Two-electron density-matrix bounds for HPCHO with C–P at 2.7 Å, (7e, 7o)

The model geometry is planar Cs, with these bond lengths in Å: C–O 1.21; C–P 1.86; C–H1 1.11; P–H2 1.43. Angles: O–C–P 125°, H1–C–P 114°, H2–P–C 93°. Dihedral: O–C–P–H2 0°. From there C–P is set to 2.7 Å, the pieces moving rigidly. H is the Coulomb Hamiltonian of 7 electrons in the 7 natural orbitals of a ²A″ CASSCF/cc-pVDZ solution, with 12 inner orbitals (11 a′, 1 a″) kept full. This finite model is defined by its integrals in double precision, and its lower bounds say nothing about the continuum.

Orbitals (Cs labels; main atomic weights):
1 (a′): σ(P–H2); P 3p 49%, H2 1s 48%
2 (a″): π(C–O); O 2p 64%, C 2p 36%
3 (a′): σ(C–P); P 3p 51%, C 2p 31%
4 (a″): P 3pπ
5 (a′): σ*(C–P); P 3p 48%, C 2p 28%
6 (a″): π*(C–O); C 2p 63%, O 2p 35%
7 (a′): σ*(P–H2); H2 1s 49%, P 3p 41%

The determinant Φ with occupations |2221000⟩ and unpaired spins up lies at −454.5010 hartree. E is H's lowest doublet eigenvalue, in millihartree (mEh) from there, and −E will be called the correlation energy. How closely does each positivity condition bound E, and what does it forbid?

Energy bounds are rounded outwards (lower ones down, upper ones up). The gaps and percentages that follow come from the printed numbers, and are rounded down where marked ≥.

⟨H⟩ is linear in the one- and two-electron density matrices (the moments), so its minimum under conditions that every state obeys is a lower bound, here certified in interval arithmetic. The minimizing moments are called the optimum. With annihilators a, occupations n = a†a and their total N, ⟨B†B⟩ ≥ 0 for any linear combination B of monomials aa (D), a†a† (Q) or a†a (G). For aaa (T1) or a†aa (T2), the three-electron terms cancel in ⟨B†B + BB†⟩ ≥ 0. With S_z = S = 1/2, the sum rules are ⟨X(N↑ − 4)⟩ = ⟨X(N↓ − 3)⟩ = ⟨XS₊⟩ = 0 for X = 1 or a†a. They fix 6 ↑↑, 12 ↑↓ and 3 ↓↓ electron pairs, and 3, 12 and 6 hole pairs. The 903 distinct moments fill blocks of these sizes.
operators | A′ | A″
D, Q, ΔS_z = 0 | 25 | 24
D, Q, ΔS_z = ±1 | 9 | 12
G, ΔS_z = 0 | 50 | 48
G, ΔS_z = ±1 | 25 | 24
T1, ΔS_z = ±1/2 | 72 | 75
T1, ΔS_z = ±3/2 | 16 | 19
T2, ΔS_z = ±1/2 | 244 | 246
T2, ΔS_z = ±3/2 | 72 | 75

H couples Φ by V = 138 mEh to a function with occupations |2201200⟩ that lies Δ = 364 above it, so those two alone reach about Δ/2 − √(V² + Δ²/4) = −46. Full CI (392 ²A″ functions) gives a state Ψ with the leading weights |2221000⟩ 0.824, |2201200⟩ 0.093, |2021020⟩ 0.034, |2211100⟩ 0.025, |0221002⟩ 0.0096, |2001220⟩ 0.0039 and occupations 1.974, 1.917, 1.771, 1.000, 0.229, 0.083, 0.026. Ψ proves E ≤ −104.6977 and is numerically exact, so a lower bound's gap to that is its own slack. Among cheaper upper bounds, CISD (85 functions) gives −95.6, CISDT (233 functions) gives −97.1 and CISDTQ (353 functions) gives −104.529, with excitations counted by orbital occupations.

In the ladder, Pauli caps each spin orbital at one electron. An eigenvalue is the least value of a condition's mean square over B with coefficients of norm 1, and the last column has those below −10⁻⁵ of the next two conditions, at each optimum.
conditions | E ≥ | gap | gap over −E | seconds | eigenvalues
D | −3222 | 3117.3023 | 2977% | 0.3 | Q −2.5, G −8.9
D+Pauli | −2226 | 2121.3023 | 2026% | 0.2 | Q −1.0, G −4.1
DQ | −814 | 709.3023 | 677% | 0.3 | G −1.8, T1 −0.50
DG | −110.96 | 6.2623 | 6.0% | 0.4 | Q −0.028, T1 −0.028
DQG | −109.11 | 4.4123 | 4.2% | 0.7 | T1 −0.013, T2 −0.021
DQG+T1 | −105.382 | 0.6843 | 0.65% | 1.1 | T2 −0.0022
DQG+T2 | −104.7573 | 0.0596 | 0.057% | 6.1 | –
DQG+T1+T2 | −104.7563 | 0.0586 | 0.056% | 6.8 | –

D alone lets orbital 1 [σ(P–H2)] hold 3.49 electrons, and Pauli closes 32% of the D gap.

The D+Pauli optimum violates Q, for example on orbital 1 [σ(P–H2)]. For B = a†₁↑a†₁↓, B†B = (1−n₁↑)(1−n₁↓) = 1 − n₁↑ − n₁↓ + n₁↑n₁↓ has the mean 0.012 in Ψ, but −0.991 in that optimum. In all, Q closes 67% of the D+Pauli gap. Imposing this inequality alone gives E ≥ −1842, or 27% of the gain from Q.

The DQ optimum violates G, for example on orbitals 1 [σ(P–H2)], 5 [σ*(C–P)] and 7 [σ*(P–H2)]. Take B₁ = a†₅↑a₁↓ and B₂ = a†₅↑a₇↓.
rounded mean of | Ψ | DQ
B₁†B₁ = n₁↓(1−n₅↑) = n₁↓ − n₁↓n₅↑ | 0.865 | 0.160
B₂†B₂ = (1−n₅↑)n₇↓ = n₇↓ − n₅↑n₇↓ | 0.010 | −0.025
B₁†B₂ = (1 − n₅↑)a†₁↓a₇↓ | −0.016 | 0.318
The last column's −0.025 for B₂ is already impossible, and the cross term makes it worse. For B = B₁ − B₂, ⟨B†B⟩ = 0.160 − 0.025 − 2×0.318 = −0.501, against 0.907 in Ψ. In all, G closes 99.4% of the DQ gap. Imposing this 2×2 block alone gives E ≥ −811, or 0.4% of the gain from G. All of G on these 3 orbitals gives E ≥ −802, or 1.7% of that gain.

The DG optimum violates Q, for example on orbitals 2 [π(C–O)], 3 [σ(C–P)], 5 [σ*(C–P)] and 6 [π*(C–O)]. Take B₁ = a†₃↑a†₅↑ and B₂ = a†₂↑a†₆↑.
rounded mean of | Ψ | DG
B₁†B₁ = (1−n₃↑)(1−n₅↑) = 1 − n₃↑ − n₅↑ + n₃↑n₅↑ | 0.001 | 0.000
B₂†B₂ = (1−n₂↑)(1−n₆↑) = 1 − n₂↑ − n₆↑ + n₂↑n₆↑ | 0.001 | −0.002
B₁†B₂ = a₅↑a₃↑a†₂↑a†₆↑ = a†₂↑a†₆↑a₅↑a₃↑ | 0.000 | 0.008
The last column's −0.002 for B₂ is already impossible, and the cross term makes it worse. For B = B₁ − B₂, ⟨B†B⟩ = 0.000 − 0.002 − 2×0.008 = −0.018, against 0.002 in Ψ. In all, Q closes 30% of the DG gap. Imposing this 2×2 block alone gives E ≥ −110.77, or 10% of the gain from Q. All of Q on these 4 orbitals gives E ≥ −110.24, or 39% of that gain.

The DQG optimum violates T1, for example on orbitals 1 [σ(P–H2)], 3 [σ(C–P)] and 7 [σ*(P–H2)]. For B = a₇↓a₃↓a₁↓ (braces are anticommutators), {B†, B} = n₁↓n₃↓n₇↓ + (1−n₁↓)(1−n₃↓)(1−n₇↓) = 1 − n₁↓ − n₃↓ − n₇↓ + n₁↓n₃↓ + n₁↓n₇↓ + n₃↓n₇↓ has the rounded mean 0.000 in Ψ, but −0.004 in that optimum. In all, T1 closes 84% of the DQG gap. Imposing this inequality alone gives E ≥ −109.05, or 1.6% of the gain from T1. All of T1 on these 3 orbitals gives E ≥ −108.90, or 5.6% of that gain.

The DQG optimum violates T2, for example on orbitals 3 [σ(C–P)] and 6 [π*(C–O)]. For B = a†₆↓a₆↑a₃↓, {B†, B} = n₃↓n₆↑(1−n₆↓) + (1−n₃↓)(1−n₆↑)n₆↓ = n₆↓ + n₃↓n₆↑ − n₃↓n₆↓ − n₆↑n₆↓ has the mean 0.003 in Ψ, but −0.005 in that optimum. In all, T2 closes 99% of the DQG gap. Imposing this inequality alone gives E ≥ −109.08, or 0.7% of the gain from T2. All of T2 on these 2 orbitals gives E ≥ −109.07, or 0.9% of that gain.

The DQG+T1 optimum violates T2, for example on orbitals 1 [σ(P–H2)], 3 [σ(C–P)], 4 [P 3pπ], 5 [σ*(C–P)] and 7 [σ*(P–H2)]. Take B₁ = a†₄↑a₇↓a₄↓, B₂ = a†₅↑a₇↓a₃↓ and B₃ = a†₇↑a₇↓a₁↓.
rounded mean of | Ψ | DQG+T1
{B₁†, B₁} = (1−n₄↑)n₄↓n₇↓ + n₄↑(1−n₄↓)(1−n₇↓) = n₄↑ − n₄↑n₄↓ − n₄↑n₇↓ + n₄↓n₇↓ | 0.96803 | 0.96668
{B₂†, B₂} = n₃↓(1−n₅↑)n₇↓ + (1−n₃↓)n₅↑(1−n₇↓) | 0.12648 | 0.12857
{B₃†, B₃} = n₁↓(1−n₇↑)n₇↓ + (1−n₁↓)n₇↑(1−n₇↓) | 0.00174 | 0.00166
{B₁†, B₂} = −[n₇↓ + (1−n₇↓)]a†₄↓a†₅↑a₄↑a₃↓ = −a†₄↓a†₅↑a₄↑a₃↓ | −0.12392 | −0.12375
{B₁†, B₃} = −[n₇↓ + (1−n₇↓)]a†₄↓a†₇↑a₄↑a₁↓ = −a†₄↓a†₇↑a₄↑a₁↓ | 0.03225 | 0.03418
{B₂†, B₃} = −[n₇↓ + (1−n₇↓)]a†₃↓a†₇↑a₅↑a₁↓ = −a†₃↓a†₇↑a₅↑a₁↓ | −0.01152 | −0.01304
For B = B₁ − 2B₂ − 29B₃, the last column gives ⟨B†B + BB†⟩ = 0.96668 + 4×0.12857 + 841×0.00166 + 4×0.12375 − 58×0.03418 − 116×0.01304 = −0.12306, against 0.22615 in Ψ. In all, T2 closes 91% of the DQG+T1 gap. Imposing this 3×3 block alone gives E ≥ −105.368, or 2.2% of the gain from T2. All of T2 on these 5 orbitals gives E ≥ −105.286, or 15% of that gain.

The optima's moments, here and above, are uncertified. In this selection, n with no arrow counts both spins, and S is an orbital's spin.
rounded mean of | Ψ | DQG+T1+T2 | DQG+T1 | DQG | DQ
n₁ | 1.974 | 1.974 | 1.973 | 1.971 | 1.363
n₂ | 1.917 | 1.917 | 1.916 | 1.912 | 1.001
n₃ | 1.771 | 1.771 | 1.770 | 1.766 | 1.049
n₄ | 1.000 | 1.000 | 1.001 | 1.000 | 1.002
n₅ | 0.229 | 0.229 | 0.230 | 0.234 | 0.951
n₆ | 0.083 | 0.083 | 0.084 | 0.088 | 0.997
n₇ | 0.026 | 0.026 | 0.026 | 0.029 | 0.636
a†₅↑a†₅↓a₃↓a₃↑ | −0.293 | −0.293 | −0.293 | −0.293 | −0.057
a†₆↑a†₆↓a₂↓a₂↑ | −0.193 | −0.193 | −0.194 | −0.197 | −0.001
a†₇↑a†₇↓a₁↓a₁↑ | −0.107 | −0.107 | −0.107 | −0.110 | −0.063
S₄·S₅ | −0.013 | −0.013 | −0.013 | −0.015 | −0.113
S₃·S₄ | −0.013 | −0.013 | −0.013 | −0.015 | 0.002

So −104.7563 ≤ E ≤ −104.6977. CISD provably holds at least 95.6/109.11 ≥ 87.6% of the correlation energy by DQG, and 95.6/104.7563 ≥ 91.2% by DQG+T1+T2.